Is there a gap in a four-state chain with the moves 02 ↔ 20, 12 ↔ 30 and 22 ↔ 31?

Each site of an infinite chain has the states |0⟩, |1⟩, |2⟩, |3⟩, and H = Σhᵢ, where hᵢ acts on 2 consecutive sites as P₁ + P₂ + P₃ + P₄, with orthogonal projectors on
P₁: |02⟩ − |20⟩
P₂: 3|12⟩ − 2|30⟩
P₃: 2|22⟩ − |31⟩
P₄: |33⟩
Bound Δ, the infimum of the positive spectrum over all finite defects and domain walls between zero-energy states.

All bounds are rounded outwards (lower ones down, upper ones up).

The moves conserve the count N(1) + 2N(2) + 3N(3). Up to period 3, the repeating patterns on which no term acts are 0, 1, 01, 23, 001, 011 and 132.

On 3 sites, h₁+h₂ splits the strings on which it acts into connected classes:
002 020 200: [[1,−1,0], [−1,2,−1], [0,−1,1]]/2, eigenvalues 0, 1/2, 3/2
012 030 (and 8 more with this spectrum): [[9,−6], [−6,4]]/13, eigenvalues 0, 1
022 031 202 220 310: [[13,−4,−5,0,0], [−4,2,0,0,0], [−5,0,10,−5,0], [0,0,−5,13,−4], [0,0,0,−4,2]]/10, characteristic polynomial x(10x² − 15x + 1)(10x² − 25x + 11), eigenvalues 0, (15 − √185)/20, (25 − √185)/20, (15 + √185)/20, (25 + √185)/20
033 (and 3 more with this spectrum): 1
102 120 300: [[13,−13,0], [−13,31,−12], [0,−12,8]]/26, characteristic polynomial x(26x² − 52x + 17), eigenvalues 0, (26 − 3√26)/26, (26 + 3√26)/26
122 131 302 320: [[194,−52,−60,0], [−52,26,0,0], [−60,0,105,−65], [0,0,−65,65]]/130, characteristic polynomial x(x − 1)(65x² − 130x + 19), eigenvalues 0, (65 − √2990)/65, 1, (65 + √2990)/65
222 231 312 330: [[104,−26,−26,0], [−26,13,0,0], [−26,0,58,−30], [0,0,−30,85]]/65, characteristic polynomial 325x⁴ − 1300x³ + 1597x² − 594x + 36, eigenvalues 0.0747, 0.520, 1.48, 1.93
322 331: [[4,−2], [−2,6]]/5, characteristic polynomial 5x² − 10x + 4, eigenvalues (5 − √5)/5, (5 + √5)/5
333: 2

Lower bounds. Let εₘ be the least nonzero level of m consecutive terms with open ends. Terms more than 1 apart commute, so their products are ≥ 0, and ‖h‖ ≤ 1. Squaring the block and adding its translates, as Knabe did, then gives Δ ≥ (mεₘ − 1)/(m − 1), which no length below makes positive. A semidefinite program also looks for a γ for which H² − γH splits into positive m-term pieces and positive distant products, so Δ ≥ γ.
m | largest matrix | εₘ ≥ | in the class of | unknowns in the program | γ | seconds
2 | 5 | 0.0699 | 022 | 4 | fails (≈ −0.86) | 0.02
3 | 12 | 0.0436 | 1222 | 49 | fails (≈ −0.11) | 0.07
4 | 28 | 0.0309 | 10222 | 421 | fails (≈ −0.033) | 0.4
5 | 66 | 0.0242 | 100222 | – | not run | 0.3

Upper bounds. H maps a finite defect in such patterns only to other shapes and positions of it, and any positive level among these is at least Δ (z is the Bloch phase per step, tried at ±1). A search of hundreds of defects for low levels gave these examples:
- …111 2 111… and …111 30 111… form a closed class, which stays in place. On it 13H = [[9,−6], [−6,4]]. Here there is 1 zero mode, and the next level is 1.
- …000 33 111… and …000 322 111… form a closed class, which stays in place. On it 5H = [[6,−2], [−2,4]]. Here the lowest level is (5 − √5)/5 ≤ 0.5528.
- …000 2 000… only hops, in steps of 1. On it 2H = 2 − z − z⁻¹. Its rank is 0 at z = 1 but 1 at z = −1. So a band rises continuously from zero, as about 0.50 times the squared change in wave number.

Hence Δ = 0, and no block of any length could give a positive bound.